A lower bound from overlapping impurity models for a 16-site piece of the square lattice in the attractive Hubbard model

The sites, with one orbital each, lie on a square grid:

 1   2
 3   4   5   6   7
         8   9  10  11  12
        13  14      15  16

The 20 nearest-neighbour bonds are 1–2, 3–4–5–6–7, 8–9–10–11–12, 13–14, 15–16, 1–3, 2–4, 5–8, 6–9, 7–10, 8–13, 9–14, 11–15 and 12–16. The Hamiltonian is H = −t Σ hᵢⱼ + Σ εᵢnᵢ + U Σ nᵢ↑nᵢ↓, where hᵢⱼ = Σσ (c†ᵢσ cⱼσ + h.c.) hops along a bond. Here t = 1 and U = −3, so energies are in units of t. The site energy εᵢ is 3 on site 14, and 0 elsewhere.

We bound E₀, the lowest energy of this finite lattice model with 14 electrons, by writing H as small impurity models plus free electrons.

Bounds are rounded outwards (lower ones down, upper ones up, after a tiny safety margin that can shift even round values). Gaps and their percentages come from the printed numbers.

The one-electron levels are −2.707, −2.192, −1.986, −1.314, −0.887, −0.321, 0 (three times), 0.277, 0.629, 1.246, 1.886, 2.192, 2.438 and 3.739, so 14 free electrons leave an open shell, with two in the three orbitals at 0. The best determinant found gives −30.698 and a matrix-product state of bond dimension 320 gives E₀ ≤ −31.877. The difference, 1.179, serves as the correlation energy.

Let P be the spin-summed density matrix of free electrons at a temperature τ. For τ = 0.5, the best of seven tried for single sites, the chemical potential is −0.18 and the occupations, each rounded from its full value, are 1.99, 1.96, 1.95, 1.81, 1.61, 1.14, 0.82 (×3), 0.57, 0.33, 0.11, 0.03, 0.02, 0.01 and under 0.01. In P, site i is tied to just one other orbital, its bath fᵢ ∝ Σ Pᵢⱼcⱼ over j ≠ i. Since −3n↑n↓ = −1.5(n − 1)² − 1.5(n − 1), we take from H, for each site, the two-orbital piece −1.5(nᵢ − 1)² − vΣσ(c†ᵢσfᵢσ + h.c.) + a(nᵢ − 1) + b(Σσ f†ᵢσfᵢσ − 1), with fᵢ normalized. What remains has no interaction, and the lowest energies of all the parts add up to a lower bound, although the fᵢ overlap. A piece's lowest energy is taken over all electron numbers. Below, fᵢ is row i of 100P, rounded and without its smallest entries, for the first of the equivalent sites; v, a and b are tuned; and the slack is the piece's mean in the symmetry-averaged trial state less its bound.

sites | fᵢ ∝ | v | a | b | energy ≥ | slack
1 | 50c₂ + 50c₃ − 15c₅ + 6c₄ + 4c₉ + 3c₁₃ | 0.4 | −0.03 | −0.04 | −1.8469 | 0.116
2, 3 | 50c₁ + 43c₄ + 8c₃ − 5c₆ − 4c₈ | 0.37 | −0.08 | −0.1 | −1.8048 | 0.148
4 | 49c₅ + 43c₂ + 43c₃ − 10c₉ + 6c₁ − 6c₁₃ − 4c₇ − 4c₁₄ + 3c₈ + 3c₁₁ | 0.46 | −0.09 | −0.12 | −1.9387 | 0.148
5 | 49c₄ + 44c₆ + 41c₈ − 16c₁₀ − 15c₁ − 5c₁₄ | 0.55 | 0.02 | 0.01 | −2.0815 | 0.126
6 | 49c₇ + 44c₅ + 35c₉ − 15c₁₃ − 12c₁₁ − 5c₂ − 5c₃ + 5c₁₆ + 4c₁₀ + 3c₈ | 0.45 | 0 | 0 | −1.9216 | 0.133
7 | 49c₆ + 47c₁₀ − 17c₈ − 5c₁₂ − 5c₁₃ − 5c₁₅ − 4c₄ + 4c₉ − 3c₁₄ | 0.37 | −0.08 | −0.08 | −1.8037 | 0.133
8 | 57c₁₃ + 41c₅ + 40c₉ − 17c₇ + 17c₁₄ − 4c₂ − 4c₃ + 3c₄ + 3c₆ | 0.57 | 0.06 | 0.03 | −2.1158 | 0.097
9 | 42c₁₀ + 40c₈ + 35c₆ + 23c₁₄ − 10c₄ + 10c₁₃ + 4c₁ + 4c₇ − 4c₁₂ − 4c₁₅ | 0.38 | −0.15 | −0.16 | −1.8181 | 0.155
10 | 48c₁₁ + 47c₇ + 42c₉ − 16c₅ − 14c₁₆ + 6c₁₄ − 5c₁₃ + 4c₆ | 0.56 | −0.06 | −0.09 | −2.0991 | 0.125
11 | 48c₁₀ + 43c₁₂ + 43c₁₅ − 12c₆ + 6c₁₆ + 3c₄ | 0.42 | −0.04 | −0.07 | −1.8781 | 0.147
12, 15 | 50c₁₆ + 43c₁₁ + 8c₁₅ − 5c₇ − 4c₉ | 0.37 | −0.08 | −0.1 | −1.8048 | 0.130
13 | 57c₈ + 26c₁₄ − 15c₆ + 10c₉ − 6c₄ − 5c₇ − 5c₁₀ + 3c₁ | 0.35 | −0.14 | −0.14 | −1.7801 | 0.089
14 | 26c₁₃ + 23c₉ + 17c₈ + 6c₁₀ − 5c₅ − 4c₄ − 3c₇ | 0.27 | 0.34 | 0.04 | −1.8871 | 0.010
16 | 50c₁₂ + 50c₁₅ − 14c₁₀ + 6c₁₁ + 5c₆ | 0.38 | 0 | −0.01 | −1.8181 | 0.117

The 16 pieces add up to at least −30.208. H's one-body matrix less theirs has eigenvalues e = −1.311, −0.809, −0.596, −0.168, −0.012, −0.011, −0.010, −0.009, −0.007 (twice), 0.007, 0.329, 1.056, 1.339, 1.549 and 3.180, and the remainder is Σ e(n − 1) over those orbitals, plus Σεᵢ + (U/2)(14 − 16) = 6. With 14 electrons Σ e(n − 1) is at least −10.354, so E₀ ≥ 6 − 10.354 − 30.208 = −34.562. The 16 pieces' slacks add up to 1.952, which is 73% of the 2.685 between this and the upper bound.

With P unrounded, τ sets how far the baths reach. A piece can also be a bond with its baths (orthogonalized to it and each other), any one-body terms and tuned shares of U. Each bound is found and verified in about 0.2 s for sites and 2.0 s for bonds, and gaps are shares of the correlation energy.

τ | neighbours' share of Σ Pᵢⱼ², i ≠ j | E₀ ≥ from 16 sites | gap | E₀ ≥ from 20 bonds | gap
0.1 | 82% | −35.383 | 297% | −33.838 | 166%
0.2 | 86% | −35.008 | 266% | −33.626 | 148%
0.3 | 90% | −34.729 | 242% | −33.396 | 129%
0.5 | 94% | −34.508 | 223% | −33.078 | 102%
0.7 | 96% | −34.538 | 226% | −32.917 | 88%
1 | 98% | −34.698 | 239% | −32.841 | 82%
2 | 99.6% | −34.979 | 263% | −32.981 | 94%

Without baths, the bounds and gaps are −39.813 (673%) for sites, −37.726 (496%) for bonds, −35.765 (330%) for triples and −33.700 (155%) for connected sets of four. At best, −32.841 ≤ E₀ ≤ −31.877. At other U, the best of those temperatures give:

U | best determinant | E₀ ≤ | τ | E₀ ≥ from sites | gap | τ | E₀ ≥ from bonds | gap
−0.5 | −20.6030 | −20.6344 | 0.1 | −21.0886 | 1446% | 0.3 | −20.8763 | 770%
−1 | −22.421 | −22.620 | 0.2 | −23.601 | 493% | 0.5 | −23.102 | 242%
−2 | −26.294 | −26.983 | 0.3 | −28.938 | 284% | 0.7 | −27.802 | 119%
−4 | −35.907 | −37.250 | 0.7 | −40.254 | 224% | 1 | −38.268 | 76%
−8 | −60.349 | −61.582 | 2 | −64.245 | 216% | 2 | −62.329 | 61%